Contact forces on a line: energy bounds for AAAABB with masses 1 : 1

Particles on a continuous line, at zero total momentum, have H = Σpᵢ²/2mᵢ − Σgᵢⱼ δ(xᵢ − xⱼ), with ħ = 1, masses m_A = 1 and m_B = 1, and couplings g_AA = −1, g_AB = 4 and g_BB = −1. Like particles are bosons. Bound the bottom E of the spectrum of AAAABB, and test its stability.

Bounds given as decimals are rounded outwards (lower ones down, upper ones up), and decimal values of ε down. Percentages come from the printed numbers.

Pairs. If the kinetic energy is shared out as Σaᵢⱼpᵢⱼ², with pᵢⱼ conjugate to xᵢ − xⱼ, each attractive pair contributes at least −g²/4a. With μ the reduced mass, the naive a = 1/(10μ) drops the pairs' overall motion, and Hall and Post's a = (mᵢ + mⱼ)/(2μΣm) does not. Their optimized version also mixes spectators' momenta into each pᵢⱼ (particles are numbered alphabetically). Percentages are gaps to the best upper bound, relative to its size.
The attractive pairs AB get a = 1/5 and E ≥ 8 × (−20) = −160 (391%), or a = 1/3 and E ≥ 8 × (−12) = −96 (194%). With p₁₅ = (p₁ − p₅)/2 − (13/86)(p₂ + p₃ + p₄) − (7/172)p₆, the shares can be a = 0.58954, rounded down, and E ≥ −54.28 (66%).

Orderings. Cut space into the orderings of the particles, and split each contact's g into shares y and y′ for the two orderings that meet there. In one ordering, give the particles numbers u that step up by y from left to right. Completing the squares |∂ᵢΨ + 2mᵢuᵢΨ|², with Σmu shifted to 0, absorbs those shares and leaves the energy ε = −2[Σmu² − (Σmu)²/Σm], so E ≥ min ε. One choice is y = g/2. Another is Barta's, 2mᵢuᵢ = −∂ᵢ ln ψ for ψ = exp(−Σκᵢⱼ|xᵢ − xⱼ|) with κ = μg, and then ε is ψ's local energy. Mirror images are counted together.
Here κ = −1/2 (AA), 2 (AB) and −1/2 (BB).
ordering | ε for y = g/2 | 2mu from ψ | its ε
AAAABB | −65/12 | −5/2, −7/2, −9/2, −11/2, 17/2, 15/2 | −395/4
AAABAB | −215/4 | −5/2, −7/2, −9/2, 9/2, −3/2, 15/2 | −235/4
AAABBA | −185/12 | −5/2, −7/2, −9/2, 9/2, 7/2, 5/2 | −155/4
AABAAB | −545/12 | −5/2, −7/2, 1/2, −1/2, −3/2, 15/2 | −155/4
AABABA | −1205/12 | −5/2, −7/2, 1/2, −1/2, 7/2, 5/2 | −75/4
AABBAA | −75/4 | −5/2, −7/2, 1/2, −1/2, 7/2, 5/2 | −75/4
ABAAAB | −365/12 | −5/2, −7/2, 1/2, −1/2, −3/2, 15/2 | −155/4
ABAABA | −275/4 | −5/2, −7/2, 1/2, −1/2, 7/2, 5/2 | −75/4
BAAAAB | −35/4 | −15/2, 3/2, 1/2, −1/2, −3/2, 15/2 | −235/4
Halving is limited by AABABA, where u = (0, −1/2, 3/2, 7/2, 11/2, 15/2) and E ≥ −2[405/4 − (35/2)²/6] = −1205/12 (208%). Barta's choice is limited by AAAABB, and gives E ≥ −395/4 (203%).

Best shares. Maximizing min ε, with y + y′ ≥ g at each contact, is a convex problem, whose solution is rounded here. The last column compares its multipliers with the orderings' probabilities in the best one-term trial state, each rounded so that they add up to 1.
ordering | y | ε | probability
AAAABB | −0.5, −0.5, −0.5, 4.46, −0.5 | −34.68 | 0.091 / 0.043
AAABAB | −0.5, −0.5, 2.93, −0.46, 2.54 | −34.79 | 0.120 / 0.083
AAABBA | −0.5, −0.5, 3.59, −0.5, 1.46 | −34.76 | 0.149 / 0.152
AABAAB | −0.5, 1.61, 1.07, −0.5, 3.06 | −34.78 | 0.133 / 0.120
AABABA | −0.5, 2.01, 0.41, 1.44, 0.94 | −34.61 | 0.168 / 0.221
AABBAA | −0.5, 2.56, −0.5, 2.56, −0.5 | −34.70 | 0.084 / 0.106
ABAAAB | 0.41, 2.39, −0.5, −0.5, 3.37 | −34.62 | 0.126 / 0.126
ABAABA | 0.63, 1.99, −0.5, 1.99, 0.63 | −34.83 | 0.083 / 0.115
BAAAAB | 3.59, −0.5, −0.5, −0.5, 3.59 | −34.77 | 0.046 / 0.034
So E ≥ −34.83, and with six decimals in y, E ≥ −34.72 (6.5%, 0.09 s).

Upper bounds. The state exp(−Σ c × gap between neighbours) is continuous if each rate c depends only on the two groups that the gap separates, and an ordering then has weight Π1/c, as does its mirror image.
Barta's ψ has c = 5/2 (A|AAABB), 15/2 (B|AAAAB), 6 (AA|AABB), 6 (AB|AAAB), 16 (BB|AAAA), 21/2 (AAA|ABB) and 11/2 (AAB|AAB), and the weighted mean of its ε gives E ≤ −29.72. Rates (3.6, 6.6, 7.1, 6.8, 13, 10, 6.9) give −32.17, and a sum of six such terms gives −32.61 (11 s).

Result. The same method bounds the fragments, whose energies are the break-up thresholds. For the whole cluster, −34.72 ≤ E ≤ −32.61. The thresholds obey E(AAABB) ≥ −26.09, E(AABB) + E(AA) ≥ −16.89, E(AAB) + E(AAB) ≥ −15.40 and E(AAAB) + E(AB) ≥ −14.92, and the rest are no lower than the last, so AAAABB is stable by at least 6.5.